Moment bounds for a linear bridge between two e_g² ions

The cluster has five orbitals and six electrons, with model parameters in eV:
- ion A: orbitals z² and x²−y² at ε = −6, with x²−y² raised by 0.3; U = 6, J = 1
- ligand L: orbital z at ε = 0; no interaction
- ion B: orbitals z² and x²−y² at ε = −6, with z² raised by 0.3; U = 6, J = 1
Each atom has Σ εᵢnᵢ + U Σ nᵢ↑nᵢ↓, plus Kanamori's (U − 5J/2)nᵢnⱼ − 2J Sᵢ·Sⱼ + J(c†ᵢ↑c†ᵢ↓cⱼ↓cⱼ↑ + h.c.) for each pair of its orbitals. The hopping −t Σσ (c†ᵢσ cⱼσ + h.c.) has t = 1.5 for A(z²)–L(z) and B(z²)–L(z).

E(S) is this finite model's lowest energy with total spin S, measured from −17.4 eV, the rounded minimum without hopping. Do high-degree operators on single atoms or bilinears between atoms give the better lower bound?

Bounds are rounded outwards (lower ones down, upper ones up). Gaps and percentages come from the printed numbers, and those marked ≤ are rounded up.

Writing n(s) for n electrons with spin s, the interacting atoms have these lowest energies at and near their fillings:
- A and B: 1(1/2) at −6; 2(0) at −6.744; 2(1) at −8.7; 3(1/2) at −4.7

Without hopping, a lowest state has 2(1) on A, 2(0) on L and 2(1) on B, at −8.7 − 8.7. With it, numerical eigenvectors give E(0) ≤ −1.1111, E(1) ≤ −1.0509 and E(2) ≤ −0.8930. For certified lower bounds we minimize ⟨H⟩ over symmetric moments that make ⟨X†Y⟩ positive semidefinite for X and Y in one list for the whole cluster, in a state annihilated by Σnᵢ − 6, by the total Sᶻ − S and S⁺, and by operators that lead to an impossible sector. The list always has 1, c, c† and the bilinears within each atom.

One route adds the bilinears between atoms, which gives the D, Q and G conditions. The other makes each interacting atom's density matrix positive, and adds the spin-½ parts of its cubic operators c†cc and quintic ones c†c†ccc, with adjoints, in which just one orbital, a hopping one, appears an odd number of times. For example, with A's orbitals numbered in order, the commutator of c₁↑ with that atom's energy is −6c₁↑ + 6n₁↓c₁↑ + 3n₂↑c₁↑ + 4n₂↓c₁↑ − S⁻₂c₁↓ + c†₁↓c₂↓c₂↑. Spin dressing adds Sᶻc↑ + S⁻c↓, with an ion's spin and another atom's hopping electron.

constraints | moments for each S | seconds | E(0) ≥ | E(1) ≥ | E(2) ≥ | gap/|E(0)|
atomic density matrices | 49, 91, 91 | 0.2 | −1.831 | −1.627 | −0.8931 | 65%
those + cubic | 81, 155, 155 | 0.5 | −1.1457 | −1.1105 | −0.8931 | 3.1%
those + cubic + quintic | 145, 283, 283 | 0.7 | −1.1289 | −1.0968 | −0.8931 | 1.6%
DQG | 76, 165, 165 | 0.3 | −1.1363 | −1.0510 | −0.8931 | 2.3%
DQG + atomic density matrices | 82, 175, 175 | 0.7 | −1.1363 | −1.0510 | −0.8931 | 2.3%
both routes | 162, 335, 335 | 1 | −1.1203 | −1.0510 | −0.8931 | 0.83%
both + spin dressing | 200, 421, 421 | 1.4 | −1.1134 | −1.0510 | −0.8931 | 0.21%

For the singlet, which hopping takes down to −1.11 eV, DQG leaves 1.4 times the gap that the atomic route does. The trial states put the triplet 60.2 meV above the singlet, and the table proves at least 60.1 meV. These are some uncertified optimal moments for S = 0, each rounded on its own, where a hop is Σσ (c†c + h.c.).

mean of | first row | with cubic | DQG | last row | trial state, symmetrized
electrons in A(z²) | 1.000 | 1.065 | 1.136 | 1.133 | 1.132
electrons in A(x²−y²) | 1.000 | 1.000 | 1.000 | 1.000 | 1.000
electrons in L(z) | 1.686 | 1.738 | 1.746 | 1.752 | 1.753
electrons in B(z²) | 1.000 | 1.021 | 1.118 | 1.115 | 1.114
electrons in B(x²−y²) | 1.314 | 1.176 | 1.000 | 1.000 | 1.000
spin squared on A | 2.000 | 1.897 | 1.804 | 1.816 | 1.818
spin squared on B | 1.608 | 1.696 | 1.822 | 1.834 | 1.836
hop A(z²)–L(z) | 1.029 | 0.767 | 0.771 | 0.753 | 0.750
hop L(z)–B(z²) | 1.029 | 0.781 | 0.755 | 0.736 | 0.733
spin product of A and B | −1.690 | −1.738 | −1.734 | −1.746 | −1.748

Scaling every hopping changes the comparison as follows, leaving out S = 2 (within 1 meV throughout).

S | factor | E(S) ≤ | with cubic | gap | DQG | gap
0 | 0.25 | −0.06806 | −0.0697 | 2.4% | −0.06826 | 0.29%
0 | 0.5 | −0.2743 | −0.2810 | 2.4% | −0.2771 | 1.0%
0 | 2 | −4.1382 | −4.334 | 4.7% | −4.1963 | 1.4%
0 | 4 | −12.0207 | −12.364 | 2.9% | −12.0603 | 0.33%
1 | 0.25 | −0.067639 | −0.0691 | 2.2% | −0.067640 | ≤0.01%
1 | 0.5 | −0.26822 | −0.2768 | 3.2% | −0.26823 | ≤0.01%
1 | 2 | −4.00801 | −4.167 | 4.0% | −4.00802 | ≤0.01%
1 | 4 | −11.95581 | −12.077 | 1.0% | −11.95582 | ≤0.01%